4 to 21 fermions held together by a Coulomb-plus-linear potential in two dimensions

N identical fermions move in the two-dimensional continuum at zero total momentum, with H = Σpᵢ²/2m + Σv(rᵢⱼ) over all pairs and v(r) = r − 0.5/r. Units are ħ = m = 1. All have the same spin. Bound the bottom E of the spectrum for N = 4, 6, 8 and 21.

Bounds are rounded outwards (lower ones down, upper ones up), with each boson energy in the summary rounded up. Gaps come from the printed numbers.

Pairs. At zero total momentum H is the sum over pairs of ap² + v with a = 2/N (Hall–Post), so an even pair is above that operator's lowest even level, and an odd pair above its lowest odd one. Here every pair is odd.
Stars. H is also half the sum, over each choice of a central particle, of the others moving independently around it in ap² + v with a = 1/(N − 1) (Lévy-Leblond). They must fill its levels by Pauli's rule. Let Fₙ be the sum of the lowest n states; labels such as 1p count the levels within a partial wave. A spin state with n particles then contributes [(N − n)Fₙ + nFₙ₋₁]/2.
Upper bounds come from determinants of oscillator orbitals, the lowest being exp(−r²/2s), filled in the order x, y, xx, xy, …. With Q quanta, their internal kinetic energy is (Q + (N − 1))/2s, and their potential energy is a sum of Talmi integrals Iₖ, the means of v in the densities r²ᵏ exp(−r²/2s). As v is concave in r², any tangent α + λr² lies above it, and that solvable problem bounds E from the same side (envelope theory).

N = 4. At a = 1/2 the even and odd levels are at least 0.254 and 1.863. So E ≥ 6 × 1.863 ≥ 11.17. At a = 1/3 the lowest states are at or above −0.192 (1s) and 1.507 (1p ×2), so E ≥ 2 F₃ = 2 × 2.822 ≥ 5.64. The determinant has Q = 4 and ⟨H⟩ = 3.5/s + (25/4)I₁ − (5/2)I₂ + (9/4)I₃. At s = 0.6, I₀, I₁, … ≈ 0.16180, 1.0517, 1.5169, 1.8708, so ⟨H⟩ ≈ 5.833 + 6.990 and E ≤ 12.83. The tangent at r = 1.67 has α ≈ 0.3859 and λ ≈ 0.3531, so E ≤ 6α + 7√(8λ) ≤ 14.09.

N = 6. At a = 1/3 the even and odd levels are at least −0.192 and 1.507. So E ≥ 15 × 1.507 ≥ 22.60. At a = 1/5 the lowest states are at or above −0.884 (1s), 1.088 (1p ×2), 1.382 (2s) and 1.838 (1d ×2), so E ≥ 3 F₅ = 3 × 4.512 ≥ 13.53. The determinant has Q = 8 and ⟨H⟩ = 6.5/s + 15I₁ − 9I₂ + 9I₃. At s = 0.464, I₀, I₁, … ≈ −0.06624, 0.8206, 1.256, 1.580, so ⟨H⟩ ≈ 14.01 + 15.23 and E ≤ 29.24. The tangent at r = 1.55 has α ≈ 0.2911 and λ ≈ 0.3897, so E ≤ 15α + 13√(12λ) ≤ 32.48.

N = 8. At a = 1/4 the even and odd levels are at least −0.557 and 1.268. So E ≥ 28 × 1.268 ≥ 35.50. At a = 1/7 the lowest states are at or above −1.479 (1s), 0.822 (1p ×2), 1.053 (2s), 1.549 (1d ×2) and 1.861 (2p ×2), so E ≥ 4 F₇ = 4 × 6.177 ≥ 24.70. The determinant has Q = 14 and ⟨H⟩ = 10.5/s + (1807/64)I₁ − (463/16)I₂ + (1341/32)I₃ − (415/16)I₄ + (815/64)I₅. At s = 0.402, I₀, I₁, … ≈ −0.1937, 0.6978, 1.119, 1.429, 1.685, 1.908, so ⟨H⟩ ≈ 26.12 + 27.80 and E ≤ 53.92. The tangent at r = 1.55 has α ≈ 0.29113 and λ ≈ 0.38972, so E ≤ 28α + 21√(16λ) ≤ 60.60.

N = 21. At a = 2/21 the even and odd levels are at least −2.440 and 0.500. So E ≥ 210 × 0.500 ≥ 105.0. At a = 1/20 the lowest states are at or above −4.901 (1s), −0.055 (1p ×2), 0.040 (2s), 0.729 (1d ×2), 0.916 (2p ×2), 1.007 (3s), 1.203 (1f ×2), 1.400 (2d ×2), 1.570 (3p ×2), 1.578 (1g ×2), 1.659 (4s) and 1.768 (2f ×2), so E ≥ 10.5 F₂₀ = 10.5 × 16.023 ≥ 168.2. The determinant has Q = 70 and ⟨H⟩ = 45/s + ⟨V⟩. At s = 0.235, ⟨H⟩ ≈ 191.49 + 174.52 and E ≤ 366.1. The tangent at r = 1.46 has α ≈ 0.2163 and λ ≈ 0.4228, so E ≤ 210α + 90√(42λ) ≤ 424.7.

Summary. The first bound puts every pair in the even level. The gap is between the best lower bound and the upper one, relative to the trial state's kinetic energy.
N | no Pauli rule | parity | stars | upper bound | gap
4 | 1.52 | 11.17 | 5.64 | 12.83 | 28% (parity)
6 | −2.88 | 22.60 | 13.53 | 29.24 | 47% (parity)
8 | −15.60 | 35.50 | 24.70 | 53.92 | 71% (parity)
21 | −512.4 | 105.0 | 168.2 | 366.1 | 103% (stars)
Subtracting the energy of a Gaussian state of as many bosons proves that antisymmetry costs at least 11.17 − 2.23 = 8.94 for N = 4, 22.60 + 0.35 = 22.95 for N = 6, 35.50 + 9.45 = 44.95 for N = 8 and 168.2 + 393.7 = 561.9 for N = 21.